Band minimum with Rashba spin–orbit coupling, in a hexagonal lattice with plane group p3

A spin-½ particle in the infinite plane has H = p² + 0.6 p₁σy − 0.6 p₂σx + V, where p₁ and p₂ are the components of −i∇ along ∇x and across it (on the side of ∇y), and

V = −0.1 C₁ − 0.2 C₂ − 0.1 C₃
C₁ = cos x + cos y + cos(x − y)
C₂ = sin x − sin y − sin(x − y)
C₃ = sin(2x − y) − sin(x − 2y) − sin(x + y)

The coordinates are the phases bᵢ·r of the cell's reciprocal basis, so ∇² = ∂x² + ∂x∂y + ∂y², with energies in units of ħ²b₁²/2m. Reciprocal vectors G = (h, j) have integer entries, and |G|² = h² + hj + j². Bound its least energy E₁ over all Bloch vectors.

Bounds are rounded outwards (lower ones down, upper ones up), and squared distances are rounded up. Percentages come from the printed numbers.

Term by term V ≥ −(0.1×3 + 0.2×3 + 0.1×3) = −1.2, and subdividing the cell proves V ≥ v = −0.37. First bound E₀, the least energy of p² + V, whose eigenfunction is positive and so fully symmetric.

function | t = p² | mean square
f₁ = 1 | 0 | 1
f₂ = cos x + cos y + cos(x − y) | 1 | 3/2
f₃ = sin x − sin y − sin(x − y) | 1 | 3/2
f₄ = cos(2x − y) + cos(x − 2y) + cos(x + y) | 3 | 3/2
f₅ = sin(2x − y) − sin(x − 2y) − sin(x + y) | 3 | 3/2
f₆ = cos 2x + cos 2y + cos(2x − 2y) | 4 | 3/2
f₇ = sin 2x − sin 2y − sin(2x − 2y) | 4 | 3/2
f₈ = cos(3x − y) + cos(2x − 3y) + cos(x + 2y) | 7 | 3/2
f₉ = cos(3x − 2y) + cos(2x + y) + cos(x − 3y) | 7 | 3/2

C₁f₁ = f₂
C₂f₁ = f₃
C₃f₁ = f₅
Vf₁ = −0.1 f₂ − 0.2 f₃ − 0.1 f₅
C₁f₃ = −f₃ + (1/2) f₇
C₂f₃ = (3/2) f₁ − f₂ + f₄ − (1/2) f₆
C₃f₃ = −(1/2) f₈ + (1/2) f₉
Vf₃ = −0.3 f₁ + 0.2 f₂ + 0.1 f₃ − 0.2 f₄ + 0.1 f₆ − 0.05 f₇ + 0.05 f₈ − 0.05 f₉

Orthogonal to f₁ and f₃, p² + V ≥ t + v ≥ 1 − 0.37 = 0.63. So E = −0.068 is a lower bound if the Schur complement of p² + V − E on f₁ and f₃ is nonnegative. Each other function lowers that by at most the product of its couplings over t + v − E, which leaves [[a, b], [b, c]], with
a = 0.068 − 0.015/0.698 − 0.015/2.698 ≥ 0.0409
c = 1.752 − 0.06/0.698 − 0.06/2.698 − 0.01875/3.698 − 0.0075/6.698 ≥ 1.6376
|b| = |−0.3 + 0.03/0.698| ≤ 0.2571
As a > 0 and ac ≥ b², E₀ ≥ −0.068. From above, f₁ + u f₃ has energy (−0.6 u + 1.65 u²)/(1 + 1.5 u²), and u = 0.17 gives E₀ ≤ −0.052. More functions give −0.0642 ≤ E₀ ≤ −0.0641.

Without V the least energy is min [p² − 0.6 |p|] = −0.09, so E₁ ≥ −0.460. Multiplying the minimizing spinor plane wave by that eigenfunction gives E₁ ≤ E₀ − 0.09 ≤ −0.154. Completing squares, H = (p₁ + 0.3σy)² + (p₂ − 0.3σx)² − 0.18 + V. A gauge field, even a matrix one, can't bring the kinetic energy below that of the spinor's modulus, so this diamagnetic inequality gives E₁ ≥ E₀ − 0.18 ≥ −0.245. Or give a share s of p² to the spin terms and the rest to V, and add the two parts' least energies. These rows include the best of s = 0.1, 0.2, …, 0.9:

s | spin part ≥ | lattice part ≥ | E₁ ≥
0.5 | −0.180 | −0.105 | −0.285
0.7 | −0.129 | −0.139 | −0.268
0.9 | −0.100 | −0.213 | −0.313

V's symmetries, with the spin turned to match, and time reversal leave 1/6 of the zone, a triangle with corners Γ = (0, 0), K′ = (2/3, −1/3) and K = (1/3, 1/3). Keep 74 spinor waves, and use H ≥ p² − 0.6 |p| − 0.37 on the rest, with |p| ≥ |G| − max |k|, in a Schur complement at energy 0.4, to get a lower matrix. Cut the domain into cells, and let μ be the lower matrix's least eigenvalue at k, which is at most the lowest band there. For any point c, μ − |k − c|² is concave in k, so its least value at the corners bounds the whole cell. With rounded entries, eight triangles give E₁ ≥ −0.186:

corners | μ there | c | squared distance to c | least difference
Γ, (1/6, −1/12), (1/6, 1/6) | −0.084, −0.141, −0.165 | (0.17, 0.09) | 0.053, 0.031, 0.006 | −0.172
(1/6, −1/12), (1/3, −1/6), (1/6, 1/6) | −0.141, −0.165, −0.165 | (0.25, 0) | 0.021, 0.021, 0.021 | −0.186
(1/6, 1/6), (1/4, 0), (1/3, 1/12) | −0.165, −0.161, −0.160 | (0.23, 0.1) | 0.005, 0.009, 0.010 | −0.170
(1/6, 1/6), (1/3, 1/12), K | −0.165, −0.160, −0.151 | (0.24, 0.24) | 0.017, 0.019, 0.027 | −0.182
(1/4, 0), (1/3, −1/6), (1/3, 1/12) | −0.161, −0.165, −0.160 | (0.33, −0.05) | 0.005, 0.014, 0.019 | −0.179
(1/3, −1/6), (1/2, 0), (1/3, 1/12) | −0.165, −0.130, −0.160 | (0.33, −0.05) | 0.014, 0.040, 0.019 | −0.179
(1/3, −1/6), K′, (1/2, 0) | −0.165, −0.151, −0.130 | (0.47, −0.21) | 0.015, 0.030, 0.052 | −0.182
(1/3, 1/12), (1/2, 0), K | −0.160, −0.130, −0.151 | (0.33, 0.19) | 0.012, 0.033, 0.022 | −0.173

Ritz's value at about (0.370, −0.185), found by the bisection below, gives E₁ ≤ −0.165016. The slack is the distance to the best upper bound, as a share of E₀ − E₁ ≈ 0.101. Now bisect the worst cell repeatedly, each half keeping its parent's bound if that is better. Here the corner values and distances aren't rounded.

method | E₁ ≥ | slack | time
diamagnetic | −0.245 | 79% | –
sharing, s = 0.7 | −0.268 | 102% | –
one triangle | −0.244 | 78% | 4 ms
eight triangles | −0.186 | 21% | 44 ms
30 triangles | −0.1679 | 2.9% | 0.2 s
120 triangles | −0.165021 | 0.0050% | 0.7 s

So −0.165021 ≤ E₁ ≤ −0.165016. At Γ the band is at least −0.084, so the minimum isn't there. The spin terms gain between 1.12 and 1.13 times what they do without V. At other couplings:

spin–orbit terms times | E₀ − E₁ | without V | a near-best k
0.5 | [0.024, 0.025] | 0.023 | (0.17, −0.06)
1 | [0.100, 0.101] | 0.090 | (0.37, −0.18)
1.5 | [0.261, 0.262] | 0.203 | (0.33, 0.33)